Spectral gap of a quantum graph with 13 vertices and 19 wires

The wires are AH, CE, DL, EF, EK, FM, HJ, IK of length 1; BC, BD, GH, GJ of length 2; AB, AI, AJ, DG, GI of length 3; CG, FK of length 4. The Hamiltonian is −d²/dx², with ψ continuous and outgoing slopes that add up to zero at each vertex, so λ₁ = 0. Bound the gap λ₂. Then enclose the next levels.

Bounds are rounded outwards (lower ones down, upper ones up). Percentages and ratios come from the printed bounds.

Cutting DL or FM disconnects the graph, so rearrangement compares it only with an interval of the same length 39 (Nicaise): λ₂ ≥ π²/1521 ≥ 0.00648.

From above, take ψ linear on each wire, with A = −4, B = −2, C = 4, D = −5, E = 8, F = 11, G = −4, H = −5, I = 3, J = −6, K = 8, L = −5, M = 12.

wire | ℓ | ∫ψ′² | ∫ψ | ∫ψ²
AB | 3 | 4/3 | −9 | 28
AH | 1 | 1 | −9/2 | 61/3
AI | 3 | 49/3 | −3/2 | 13
AJ | 3 | 4/3 | −15 | 76
BC | 2 | 18 | 2 | 8
BD | 2 | 9/2 | −7 | 26
CE | 1 | 16 | 6 | 112/3
CG | 4 | 16 | 0 | 64/3
DG | 3 | 1/3 | −27/2 | 61
DL | 1 | 0 | −5 | 25
EF | 1 | 9 | 19/2 | 91
EK | 1 | 0 | 8 | 64
FK | 4 | 9/4 | 38 | 364
FM | 1 | 1 | 23/2 | 397/3
GH | 2 | 1/2 | −9 | 122/3
GI | 3 | 49/3 | −3/2 | 13
GJ | 2 | 2 | −10 | 152/3
HJ | 1 | 1 | −11/2 | 91/3
IK | 1 | 25 | 11/2 | 97/3
all | 39 | 1583/12 | −1 | 3403/3

With its mean removed, λ₂ ≤ (1583/12)/(3403/3 − (−1)²/39) = 20579/176952 ≤ 0.1163.

On all such functions, ∫ψ′² − 0.114∫ψ² has the diagonal (1.62, 1.067, 1.484, 1.605, 2.886, 2.022, 1.385, 2.348, 1.401, 1.605, 2.022, 0.962, 0.962) and the off-diagonals −1.019 for ℓ = 1, −0.538 for ℓ = 2, −0.3903 for ℓ = 3 and −0.326 for ℓ = 4. Of its pivots 1.62, 0.973, 1.19, 1.23, 1.96, 1.49, 1.02, 1.14, 0.790, −3.40, 0.901, 0.289, 0.0051, one is negative, so these functions' gap exceeds 0.114. The rest of a general ψ vanishes at the vertices, adds its energy without a cross term, and costs at least π²/16. By Cauchy–Schwarz, 1/λ₂ ≤ 1/0.114 + 16/π², so λ₂ ≥ 0.09621. Dividing the wires into equal elements, the same two arguments give:

length | nodes | lower | upper | width/upper | time
1 | 33 | 0.1064 | 0.1076 | 1.1% | 3 ms
1/2 | 72 | 0.10658 | 0.10688 | 0.28% | 3 ms
1/4 | 150 | 0.106627 | 0.106700 | 0.068% | 10 ms
1/8 | 306 | 0.106637 | 0.106656 | 0.018% | 70 ms

On a wire of length ℓ, a solution of energy k² is fixed by its end values, which allows an exact count. The number of levels below k² is Σ⌊kℓ/π⌋ plus the number of negative Gaussian pivots of the vertex matrix with diagonal Σ cot kℓ and off-diagonals −1/sin kℓ.

Here every kℓ is below π, so only the pivots count.

k | pivots, A to M | count
0.32655 | 4.97, 2.99, 3.63, 3.80, 6.02, 4.56, 3.05, 3.47, 2.36, −11.1, 2.76, 0.903, 0.00016 | 1
0.32656 | 4.97, 2.99, 3.63, 3.80, 6.02, 4.56, 3.05, 3.47, 2.36, −11.1, 2.76, 0.903, −2.2×10⁻⁵ | 2

The count alone gives 0.1066349 ≤ λ₂ ≤ 0.1066415, and its lower bound is 16 times the first one. The elements' best lower bound is sharper, so in all 0.106637 ≤ λ₂ ≤ 0.1066415.

The same count encloses the next levels, here beside Friedlander's lower bound (nπ/78)² and the levels ((n − 1)π/39)² of an interval, which are no bound in general.

n | Friedlander | interval | lower | upper
3 | 0.0146 | 0.0260 | 0.1827 | 0.1828
4 | 0.0259 | 0.0584 | 0.3101 | 0.3102
5 | 0.0405 | 0.104 | 0.3552 | 0.3553
6 | 0.0584 | 0.162 | 0.4214 | 0.4215
7 | 0.0794 | 0.234 | 0.7518 | 0.7520
8 | 0.103 | 0.318 | 0.8175 | 0.8176
9 | 0.131 | 0.415 | 0.8599 | 0.8600
10 | 0.162 | 0.526 | 1.136 | 1.137
11 | 0.196 | 0.649 | 1.242 | 1.243
12 | 0.233 | 0.785 | 1.362 | 1.363